Bounding H² instead of H: a compass model on a graph of five sites and seven bonds

Each site has a spin ½ with Pauli matrices X, Y, Z, and a string is a product of these. Enclose the lowest eigenvalue E₀ of
  (a) H = 3Y₁Y₂ + 4X₁X₃ + 4X₂X₃ + 4Z₂Z₄ + 3X₂X₅ + 3Y₃Y₄ + 4Z₃Z₅
  (b) H = 2X₁X₂ + 2Z₁Z₃ + Y₂Y₃ + 2X₂X₄ + 2Z₂Z₅ + 2Z₃Z₄ + 2X₃X₅
  (c) H = −X₁X₂ − Y₁Y₃ − Y₂Y₃ − Z₂Z₄ − X₂X₅ − X₃X₄ − Z₃Z₅

Bounds are rounded outwards (lower ones down, upper ones up). Percentages come from the rounded numbers as printed.

(a) A sum Σ aP of mutually anticommuting strings squares to Σ a², so it is at least −√(Σ a²). Splitting the terms into such groups,
  3Y₁Y₂ + 4X₂X₃ + 4Z₂Z₄ ≥ −√(9 + 16 + 16) = −√41
  4X₁X₃ + 3Y₃Y₄ + 4Z₃Z₅ ≥ −√(16 + 9 + 16) = −√41
  3X₂X₅ ≥ −3
and E₀ ≥ −3 − 2√41 ≥ −15.8063.

In H², only commuting pairs leave cross terms:
  2(3Y₁Y₂)(3Y₃Y₄) = 18Y₁Y₂Y₃Y₄
  2(3Y₁Y₂)(4Z₃Z₅) = 24Y₁Y₂Z₃Z₅
  2(4X₁X₃)(4X₂X₃) = 32X₁X₂
  2(4X₁X₃)(4Z₂Z₄) = 32X₁Z₂X₃Z₄
  2(4X₁X₃)(3X₂X₅) = 24X₁X₂X₃X₅
  2(4X₂X₃)(3X₂X₅) = 24X₃X₅
  2(4Z₂Z₄)(4Z₃Z₅) = 32Z₂Z₃Z₄Z₅
  2(3X₂X₅)(3Y₃Y₄) = 18X₂Y₃Y₄X₅
So H² = 91 + 18Y₁Y₂Y₃Y₄ + 24Y₁Y₂Z₃Z₅ + 32X₁X₂ + 32X₁Z₂X₃Z₄ + 24X₁X₂X₃X₅ + 24X₃X₅ + 32Z₂Z₃Z₄Z₅ + 18X₂Y₃Y₄X₅.

Grouping again,
  32X₁X₂ + 32X₁Z₂X₃Z₄ + 32Z₂Z₃Z₄Z₅ ≤ √(1024 + 1024 + 1024) = 32√3
  18Y₁Y₂Y₃Y₄ + 24X₃X₅ + 18X₂Y₃Y₄X₅ ≤ √(324 + 576 + 324) = 6√34
  24X₁X₂X₃X₅ + 24Y₁Y₂Z₃Z₅ ≤ 48 (term by term)
Thus H² ≤ 139 + 32√3 + 6√34 and E₀ ≥ −15.1464.

For an upper bound, start from the uniform mixture with X₁X₃ = X₂X₃ = X₂X₅ = −1. With c = cos θ and s = sin θ, U = exp(iθG/2) has U†PU = cP + i·sPG if P anticommutes with G. Apply U in turn for
  G = Y₂Z₄X₅, c₁ = 15/17, s₁ = 8/17
  G = X₁Y₃Z₅, c₂ = 12/13, s₂ = 5/13
  G = X₁Z₃Y₄, c₃ = 24/25, s₃ = −7/25
  G = Y₁Z₂X₅, c₄ = 40/41, s₄ = −9/41
Only products of the fixed strings have nonzero means in the starting state, so ⟨Y₁Y₂⟩ = c₁c₂s₄ = −1620/9061, ⟨X₁X₃⟩ = −c₂c₃c₄ = −2304/2665, ⟨X₂X₃⟩ = −c₁c₂c₃c₄ = −6912/9061, ⟨Z₂Z₄⟩ = −s₁c₃ = −192/425, ⟨X₂X₅⟩ = −c₁c₂c₄ = −7200/9061, ⟨Y₃Y₄⟩ = c₂s₃ = −84/325, ⟨Z₃Z₅⟩ = −s₂c₄ = −200/533. This gives ⟨H⟩ = 3·(−1620/9061) + 4·(−2304/2665) + 4·(−6912/9061) + 4·(−192/425) + 3·(−7200/9061) + 3·(−84/325) + 4·(−200/533) ≤ −13.5130.

Hence −15.1464 ≤ E₀ ≤ −13.5130, a gap of 12% of the trial energy's depth below the spectrum's mean (at 0). Numerically (uncertified) E₀ ≈ −14.5161, so the upper bound has 61% of the slack.

(b) Grouping the terms,
  2X₁X₂ + 2Z₁Z₃ ≥ −√(4 + 4) = −2√2
  Y₂Y₃ + 2X₂X₄ + 2Z₃Z₄ ≥ −√(1 + 4 + 4) = −3
  2X₃X₅ + 2Z₂Z₅ ≥ −√(4 + 4) = −2√2
and E₀ ≥ −3 − 4√2 ≥ −8.6569.

The cross terms are
  2(2X₁X₂)(2X₂X₄) = 8X₁X₄
  2(2X₁X₂)(2Z₃Z₄) = 8X₁X₂Z₃Z₄
  2(2X₁X₂)(2X₃X₅) = 8X₁X₂X₃X₅
  2(2Z₁Z₃)(2X₂X₄) = 8Z₁X₂Z₃X₄
  2(2Z₁Z₃)(2Z₂Z₅) = 8Z₁Z₂Z₃Z₅
  2(2Z₁Z₃)(2Z₃Z₄) = 8Z₁Z₄
  2(2X₂X₄)(2X₃X₅) = 8X₂X₃X₄X₅
  2(2Z₂Z₅)(2Z₃Z₄) = 8Z₂Z₃Z₄Z₅
So H² = 25 + 8X₁X₄ + 8X₁X₂Z₃Z₄ + 8X₁X₂X₃X₅ + 8Z₁X₂Z₃X₄ + 8Z₁Z₂Z₃Z₅ + 8Z₁Z₄ + 8X₂X₃X₄X₅ + 8Z₂Z₃Z₄Z₅.

Grouping again,
  8X₁X₄ + 8Z₁X₂Z₃X₄ + 8Z₁Z₂Z₃Z₅ ≤ √(64 + 64 + 64) = 8√3
  8Z₁Z₄ + 8X₂X₃X₄X₅ ≤ √(64 + 64) = 8√2
  8X₁X₂Z₃Z₄ + 8X₁X₂X₃X₅ + 8Z₂Z₃Z₄Z₅ ≤ √(64 + 64 + 64) = 8√3
Thus H² ≤ 25 + 8√2 + 16√3 and E₀ ≥ −8.0017.

For an upper bound, take these blocks side by side (unnormalized, with Z = 1 on ↑):
  2|↑↑↑⟩ − 3|↑↑↓⟩ + 6|↑↓↑⟩ − 3|↑↓↓⟩ − 3|↓↑↑⟩ + 6|↓↑↓⟩ − 3|↓↓↑⟩ + 2|↓↓↓⟩ on sites 1, 3 and 4, with ⟨X₁⟩ = ⟨X₄⟩ = −24/29, ⟨X₃⟩ = 21/29, ⟨Y₃⟩ = 0, ⟨Z₁Z₃⟩ = ⟨Z₃Z₄⟩ = −16/29
  2|↑↑⟩ − 3|↑↓⟩ + 3|↓↑⟩ − 2|↓↓⟩ on sites 2 and 5, with ⟨X₂⟩ = 12/13, ⟨Y₂⟩ = 0, ⟨X₅⟩ = −12/13, ⟨Z₂Z₅⟩ = −5/13
A term's mean is the product of its parts' means in the blocks. This gives ⟨H⟩ = 2·(−24/29)·(12/13) + 2·(−16/29) + 2·(12/13)·(−24/29) + 2·(−5/13) + 2·(−16/29) + 2·(21/29)·(−12/13) = −2778/377 ≤ −7.3687.

Hence −8.0017 ≤ E₀ ≤ −7.3687, a gap of 8.6% of the trial energy's depth below the spectrum's mean (at 0). Numerically E₀ ≈ −7.7280, so the upper bound has 57% of the slack.

(c) Grouping the terms,
  −Y₁Y₃ − X₃X₄ − Z₃Z₅ ≥ −√(1 + 1 + 1) = −√3
  −Y₂Y₃ − Z₂Z₄ − X₂X₅ ≥ −√(1 + 1 + 1) = −√3
  −X₁X₂ ≥ −1
and E₀ ≥ −1 − 2√3 ≥ −4.4642.

The cross terms are
  2(−X₁X₂)(−X₂X₅) = 2X₁X₅
  2(−X₁X₂)(−X₃X₄) = 2X₁X₂X₃X₄
  2(−X₁X₂)(−Z₃Z₅) = 2X₁X₂Z₃Z₅
  2(−Y₁Y₃)(−Y₂Y₃) = 2Y₁Y₂
  2(−Y₁Y₃)(−Z₂Z₄) = 2Y₁Z₂Y₃Z₄
  2(−Y₁Y₃)(−X₂X₅) = 2Y₁X₂Y₃X₅
  2(−Z₂Z₄)(−Z₃Z₅) = 2Z₂Z₃Z₄Z₅
  2(−X₂X₅)(−X₃X₄) = 2X₂X₃X₄X₅
So H² = 7 + 2X₁X₅ + 2X₁X₂X₃X₄ + 2X₁X₂Z₃Z₅ + 2Y₁Y₂ + 2Y₁Z₂Y₃Z₄ + 2Y₁X₂Y₃X₅ + 2Z₂Z₃Z₄Z₅ + 2X₂X₃X₄X₅.

Grouping again,
  2Y₁Y₂ + 2Y₁Z₂Y₃Z₄ + 2X₁X₅ + 2Y₁X₂Y₃X₅ + 2Z₂Z₃Z₄Z₅ ≤ √(4 + 4 + 4 + 4 + 4) = 2√5
  2X₁X₂X₃X₄ + 2X₁X₂Z₃Z₅ ≤ √(4 + 4) = 2√2
  2X₂X₃X₄X₅ ≤ 2
Thus H² ≤ 9 + 2√2 + 2√5 and E₀ ≥ −4.0374.

For an upper bound, start from the uniform mixture with X₁X₂ = X₃X₄ = X₂X₅ = 1. Apply U in turn for
  G = X₂Z₃Y₅, c₁ = 15/17, s₁ = 8/17
  G = Z₁X₂Y₃, c₂ = 12/13, s₂ = −5/13
  G = Z₂Y₃X₅, c₃ = 24/25, s₃ = −7/25
  G = X₁Y₂Z₄, c₄ = 24/25, s₄ = 7/25
Then ⟨X₁X₂⟩ = c₂c₃c₄ = 6912/8125, ⟨Y₁Y₃⟩ = −s₂c₄ = 24/65, ⟨Y₂Y₃⟩ = −c₁s₃ = 21/85, ⟨Z₂Z₄⟩ = c₂c₃s₄ = 2016/8125, ⟨X₂X₅⟩ = c₁c₃c₄ = 1728/2125, ⟨X₃X₄⟩ = c₁c₂c₃c₄ = 20736/27625, ⟨Z₃Z₅⟩ = s₁c₂ = 96/221. This gives ⟨H⟩ = −6912/8125 − 24/65 − 21/85 − 2016/8125 − 1728/2125 − 20736/27625 − 96/221 ≤ −3.7133.

Hence −4.0374 ≤ E₀ ≤ −3.7133, a gap of 8.7% of the trial energy's depth below the spectrum's mean (at 0). Numerically E₀ ≈ −3.8814, so the upper bound has 52% of the slack.